Two electrons on a 3-sphere, between two solvable couplings

Two electrons on the surface of a 3-sphere in ℝ⁴ have H = −½(∇₁² + ∇₂²) + V, with V = 1/r along the chord r, for unit radius. For a radius of 1 bohr the energy is E hartree. E is the lowest level of symmetry ¹Fᵉ, whose states are functions of r times (ζ₁z₂ − ζ₂z₁)(ζ₁² − ζ₂²), with ζ = x + iy.

Bounds are rounded outwards (lower ones down, upper ones up), and λ's fraction of the way between the solvable couplings is rounded down. Relative errors come from the printed numbers.

Write the state as f(r) times the free state with orbital momenta 1 and 3. On f, H = 9 + K + V, and means ⟨…⟩ have the weight r⁶(4 − r²)^(5/2) on [0, 2]. Here Krᵏ = ¼k(k + 12) rᵏ − k(k + 5) rᵏ⁻². With V = λ/r and ε = E − 9, f = Σcₖrᵏ needs k(k + 5)cₖ = λcₖ₋₁ + [¼(k − 2)(k + 10) − ε]cₖ₋₂, with c₀ = 1.

At λ = 0, f = 1 has ε = 0.

To end at degree 1 the series needs ε = 13/4, and then c₁ = (1/6)λ and c₂ = −13/56 + (1/84)λ². The largest zero of c₂, λ² = 39/2, λ ≈ 4.41588, gives the nodeless ground state f ≈ 1 + 0.7360r.

ε(λ) is concave, being a minimum of linear functions, and λ = 1 lies at least 0.22645 of the way from 0 to 4.41588, so ε ≥ 0.22645 × 13/4 ≥ 0.735. The two exact states, used as trial states, give the tangents 1 × 0.75255 ≤ 0.7526 and 13/4 − 3.41588 × 0.72112 ≤ 0.7868, whose slopes are their means of 1/r.

At λ = 1 itself, take ε = 0.16, the best from a scan, and stop at degree 1, working with exact coefficients and rounding only for display:
f ≈ 1 + (1/6)r
(K + V − 0.16)f ≈ 0.006667 + 0.5150r.
Both are positive, so Barta gives ε ≥ 0.16.

⟨Krᵏ⟩ = 0 and ⟨r⟩ = μ = (65536/15015)/π ≈ 1.389328 give ⟨r²⟩ = 2. So Barta's unrounded f has ⟨f²⟩ ≈ 1.5187, mean 0.16 + 0.589584 and variance 0.007989. The second level is 7 at λ = 0, and it rises with λ, so Temple subtracts 0.007989/(7 − 0.749584).

Against the estimate ε ≈ 0.74847157 from 14 powers:
method | ε | relative error
chord | ≥ 0.735 | 1.8%
series of degree 1 | ≥ 0.16 | 79%
Temple | ≥ 0.74830 | 0.023%
better tangent | ≤ 0.7526 | 0.55%
mean of Barta's f | ≤ 0.7496 | 0.15%
Hence 9.74830 ≤ E ≤ 9.7496.